²¹Ne in the p1/2–s1/2–d5/2 shell model with a Gaussian force

²¹Ne is modelled as four protons and five neutrons outside an inert ¹²C core, in the finite basis of the orbits 0p1/2, 1s1/2 and 0d5/2 at ε = 0, 3.1 and 3.9 MeV. They interact only through the force v exp(−r₁₂²/(0.8 b)²), for oscillator orbitals of length b, with v = −48, −32, −8 and 20 MeV in triplet-even, singlet-even, triplet-odd and singlet-odd states. Bound the ground-state energy E, the lowest of 6,338 levels.

Bounds are rounded outwards (lower ones down, upper ones up). Gaps come from the printed numbers.

Diagonal elements of the interaction V, in MeV:
p1/2–p1/2, J = 0, 1: −1.38, −2.32
p1/2–s1/2, J = 0, 1: −2.72, −1.58 (T = 0) and −0.28, −0.79 (T = 1)
p1/2–d5/2, J = 2, 3: −2.52, −1.97 (T = 0) and −0.24, −1.06 (T = 1)
s1/2–s1/2, J = 0, 1: −1.65, −2.47
s1/2–d5/2, J = 2, 3: −0.57, −2.08 (T = 0) and −0.90, −0.17 (T = 1)
d5/2–d5/2, J = 0…5: −1.98, −1.19, −0.71, −1.04, −0.40, −2.24
Between J = 0 pairs in p1/2, s1/2, d5/2, V ≈ [−1.38, −0.35, −1.14; −0.35, −1.65, −0.61; −1.14, −0.61, −1.98].

Average over all determinants of protons (p1/2)² (s1/2)², neutrons (p1/2)² (s1/2)² (d5/2)¹. Pair counts times means of the unrounded V, isospin 0 then 1, are 3·(−2.322) + 3·(−1.376) for p1/2–p1/2, 4·(−1.866) + 12·(−0.663) for p1/2–s1/2, 1·(−2.196) + 3·(−0.717) for p1/2–d5/2, 3·(−2.470) + 3·(−1.646) for s1/2–s1/2 and 1·(−1.454) + 3·(−0.476) for s1/2–d5/2. With Σε = 16.3, this centroid gives E ≤ −29.79.

H is the sum over 36 pairs of V + (ε₁ + ε₂)/8, whose lowest eigenvalues, with their (J, T), are at least −3.006 (1⁺, 0), −2.604 (0⁺, 1), −2.334 (0⁻, 0) and −2.032 (2⁻, 0). So E ≥ 36·(−3.006) ≥ −108.22. By Sasaki's bound one pair state holds at most (9 − 1)/2 = 4 pairs, so filling the multiplets gives E ≥ 12·(−3.006) + 12·(−2.604) + 4·(−2.334) + 8·(−2.032) ≥ −92.92.

Minimizing ⟨H⟩ over two-body density matrices that obey necessary conditions gives a lower bound. Coupled to good angular momentum, the matrix has 30 entries, with ⟨T²⟩ ≥ 3/4. D, Q and G require ⟨O†O⟩ ≥ 0 for O = aa, a†a† and a†a, and T1 and T2 require ⟨O†O + OO†⟩ ≥ 0 for a†a†a† and a†a†a, in blocks labelled by the rank, parity and isospin of O. Where a row's optimum clearly violates a block not yet imposed, one is named.
conditions | blocks, largest size | E ≥ | gap | violated eigenvalue | time
D | 16, 3 | −98.56 | 4709% | G(1⁺, 0): −3.0 | 20 ms
DQ | 32, 3 | −89.37 | 4066% | G(1⁺, 0): −2.8 | 30 ms
DG | 36, 3 | −35.01 | 265% | Q(1⁺, 0): −0.078 | 30 ms
DQG | 52, 3 | −34.76 | 248% | T2(3/2⁺, 1/2): −0.14 | 40 ms
+T1 | 75, 8 | −34.44 | 225% | T2(3/2⁺, 1/2): −0.11 | 70 ms
+T2 | 102, 24 | −33.06 | 129% | – | 0.2 s
From above, Hartree–Fock (0.2 s) gives −29.89 and diagonalization in the better parity sector (3,188 states, 0.2 s) gives −31.22. So −33.06 ≤ E ≤ −31.22 MeV, with the lower bound from the +T2 row, whose own certificate isn't printed. Gaps to that upper bound are shares of 1.43 MeV, the trial state's gain below the centroid.

In the trial state, the DQG certificate's squares make up its gap of 3.54 MeV (G 60%, D 34%, Q 6%). Of its 20 G blocks, these matter most. Listed, from unrounded values, are the lowest eigenvalue at the DQ optimum, the MeV lost if the block is dropped, its squares' value in the trial state, and the main transitions in its leading square.
block | eigenvalue | loss | value | transitions
(1⁺, 0) | −2.85 | 2.0 | 0.63 | 85% d5/2→d5/2, 15% p1/2→p1/2
(1⁺, 1) | −0.95 | 0.78 | 0.51 | 58% p1/2→p1/2, 22% s1/2→s1/2, 20% d5/2→d5/2
(3⁻, 0) | −2.65 | 0.60 | 0.32 | 91% d5/2→p1/2, 9% p1/2→d5/2
(3⁺, 0) | −2.50 | 0.36 | 0.52 | 59% d5/2→s1/2, 36% d5/2→d5/2, 5% s1/2→d5/2
(1⁻, 0) | −2.22 | 0.24 | 0.04 | 91% s1/2→p1/2, 9% p1/2→s1/2
(2⁺, 0) | −2.50 | 0.046 | 0.06 | 76% d5/2→s1/2, 21% s1/2→d5/2
(0⁻, 1) | −1.86 | 0.044 | 0.03 | 88% s1/2→p1/2, 12% p1/2→s1/2
(2⁻, 0) | −1.41 | 0.0087 | 0.01 | 99% d5/2→p1/2

The orbits' occupations (uncertified), and the number of pairs in the fullest J = 0 isotriplet, with I the total spin:
optimum | p1/2 | s1/2 | d5/2 | pairs | ⟨I²⟩
DQ | 2.28 | 1.72 | 5.00 | 25.22 | −306.2
DQG | 3.73 | 2.77 | 2.50 | 3.10 | 0.5
+T1 | 3.79 | 2.64 | 2.57 | 3.18 | 0.03
+T2 | 3.84 | 3.23 | 1.92 | 2.99 | 0.7
Hartree–Fock | 4.00 | 3.95 | 1.05 | 3.00 | 9.1
diagonalization | 3.90 | 3.52 | 1.58 | 2.93 | 8.8

With ⟨H⟩ ≤ −31.22 added, the last rung proves that the lowest state has, on average, 3.18 to 4.00 nucleons in p1/2, 0.90 to 4.00 in s1/2 and 1.07 to 4.26 in d5/2.